Density-matrix conditions for a seven-site cluster with 10 bonds in the Hubbard model

The seven sites have one orbital each, and the 10 bonds are 1–2–3–4, 1–4, 1–5, 1–6, 1–7, 2–6, 2–7 and 3–5. The Hamiltonian is H = −t Σ hᵢⱼ + U Σ nᵢ↑nᵢ↓, where hᵢⱼ = Σσ (c†ᵢσ cⱼσ + h.c.) hops along a bond. Here t = −1 and U = 3, so energies are in units of |t|.

We bound E₀, the lowest energy of this finite lattice model with five electrons and any spin, by minimizing ⟨H⟩ under conditions that every two-electron density matrix obeys. The dual solutions are verified in interval arithmetic.

Bounds are rounded outwards (lower ones down, upper ones up). Gaps, gains and their percentages come from the printed numbers.

The one-electron levels are −2.464, −1.725, 0 (three times), 1.050 and 3.139, so five free electrons leave an open shell, with one in the three orbitals at 0. The best determinant found gives E₀ ≤ −6.100 and a Lanczos vector of spin 1/2 over 735 determinants gives E₀ ≤ −6.648, a correlation energy of 0.548.

Averaged over spin rotations and the four permutations of the sites that preserve H, the one- and two-electron density matrices have 287 distinct entries, which fix ⟨H⟩ and are tied by ⟨Σnᵢ⟩ = 5 and ⟨c†c(Σnᵢ − 5)⟩ = 0. Condition D asks for ⟨A†A⟩ ≥ 0 for every combination A of products cc, which gives blocks of 28 singlet and 21 triplet pairs. Alone, it lets all 10 electron pairs take the ground state of two electrons with the one-body terms divided by 4. That energy is at least −1.0395 for a singlet and −1.0472 for a triplet, so E₀ ≥ 10×(−1.0472) = −10.4720. This puts 2.50 electrons in one orbital.

Q does the same for c†c†, and G for c†c less a constant, with 49 charge and 49 spin operators. T1 and T2 ask for ⟨A†A + AA†⟩ ≥ 0 with A made of ccc or of c†cc, in which three-electron terms cancel; T2 has 343 spin-½ and 147 spin-3/2 operators. Symmetry splits the blocks further.

conditions | largest block | seconds | E₀ ≥ | gap/correlation energy
DQ | 17 | 0.1 | −7.428 | 142%
DG | 27 | 0.2 | −6.906 | 47%
DQG | 27 | 0.2 | −6.872 | 41%
DQG + T1 | 50 | 0.4 | −6.776 | 23%
DQG + T2 terms within a bond | 41 | 0.2 | −6.872 | 41%
DQG + T2 terms on any two sites | 71 | 0.4 | −6.861 | 39%
DQG + T1 + T2 | 155 | 2.4 | −6.693 | 8.2%
DQG at Sᶻ = ½, without the spin average | 53 | 1.1 | −6.747 | 18%

The optima found violate the missing conditions by these lowest eigenvalues, for A with a unit vector of coefficients over distinct products of spin orbitals.

optimum | Q (singlet, triplet) | G (charge, spin) | T1 (spin ½, 3/2) | T2 (spin ½, 3/2)
D | −1.5, −0.25 | −3.8, −0.42 | −1.5, −0.25 | −3.8, −0.42
DQ | imposed | −0.12, −0.21 | −0.083, −0.041 | −0.23, −0.23
DG | −0.027, ≥ 0 | imposed | −0.035, −0.026 | −0.058, −0.036
DQG | imposed | imposed | −0.026, −0.025 | −0.039, −0.029
DQG + T1 | imposed | imposed | imposed | −0.022, −0.022

A most violated T2 operator at the DQG optimum has 1%, 64% and 35% of its weight on one, two and three sites. Of the 0.179 that T1 and T2 gain together, T1 alone brings 54% and T2 within bonds 0%. Taking one block out of DQG lowers its unrounded bound by 0.444 for D's singlets, 0.221 for G's spin block, 0.052 for G's charge block, 0.034 for Q's singlets and 0.021 for D's triplets, and by under 0.001 for Q's triplets. Some of the uncertified optimal moments compare with the symmetry-averaged trial state's as follows.

moment | DQ | DQG | all five | trial state
⟨n₁⟩ | 0.749 | 0.766 | 0.761 | 0.756
⟨n₂⟩ | 0.745 | 0.770 | 0.756 | 0.743
⟨n₃⟩ | 0.669 | 0.645 | 0.636 | 0.625
⟨n₄⟩ | 0.750 | 0.749 | 0.792 | 0.834
⟨n₆⟩ | 0.669 | 0.660 | 0.631 | 0.604
⟨n₁↑n₁↓⟩ | 0.035 | 0.072 | 0.085 | 0.091
⟨n₂↑n₂↓⟩ | 0.032 | 0.066 | 0.077 | 0.083
⟨n₃↑n₃↓⟩ | 0.015 | 0.041 | 0.048 | 0.051
⟨n₄↑n₄↓⟩ | 0.011 | 0.027 | 0.044 | 0.052
⟨n₆↑n₆↓⟩ | 0.010 | 0.028 | 0.030 | 0.029
⟨h₁₂⟩ | −0.010 | −0.109 | −0.115 | −0.116
⟨h₁₄⟩ | −0.865 | −0.832 | −0.838 | −0.834
⟨h₁₆⟩ | −0.817 | −0.805 | −0.815 | −0.827
⟨h₂₃⟩ | −1.097 | −1.036 | −1.088 | −1.111
⟨h₂₆⟩ | −0.907 | −0.885 | −0.880 | −0.894
⟨S₁·S₂⟩ | 0.008 | 0.012 | 0.011 | 0.015
⟨S₁·S₄⟩ | −0.186 | −0.146 | −0.130 | −0.126
⟨S₁·S₆⟩ | −0.151 | −0.096 | −0.088 | −0.085
⟨S₂·S₃⟩ | −0.294 | −0.179 | −0.181 | −0.181
natural occupation 2 | 1.923 | 1.875 | 1.870 | 1.884
natural occupation 3 | 0.749 | 0.743 | 0.879 | 1.000
natural occupation 4 | 0.205 | 0.221 | 0.159 | 0.085

As U varies, the first three rungs give these lower bounds.

U | best determinant | trial spin | E₀ ≤ | DQ | DG | DQG | last gap/correlation energy
−4 | −12.876 | 1/2 | −13.505 | −41.568 | −14.677 | −14.633 | 179%
1 | −7.586 | 1/2 | −7.658 | −7.849 | −7.706 | −7.697 | 54%
2 | −6.824 | 1/2 | −7.090 | −7.586 | −7.238 | −7.215 | 47%
4 | −5.538 | 1/2 | −6.304 | −7.324 | −6.667 | −6.625 | 42%
8 | −4.615 | 1/2 | −5.519 | −7.120 | −6.182 | −6.118 | 66%
16 | −4.302 | 1/2 | −4.976 | −6.987 | −5.889 | −5.805 | 123%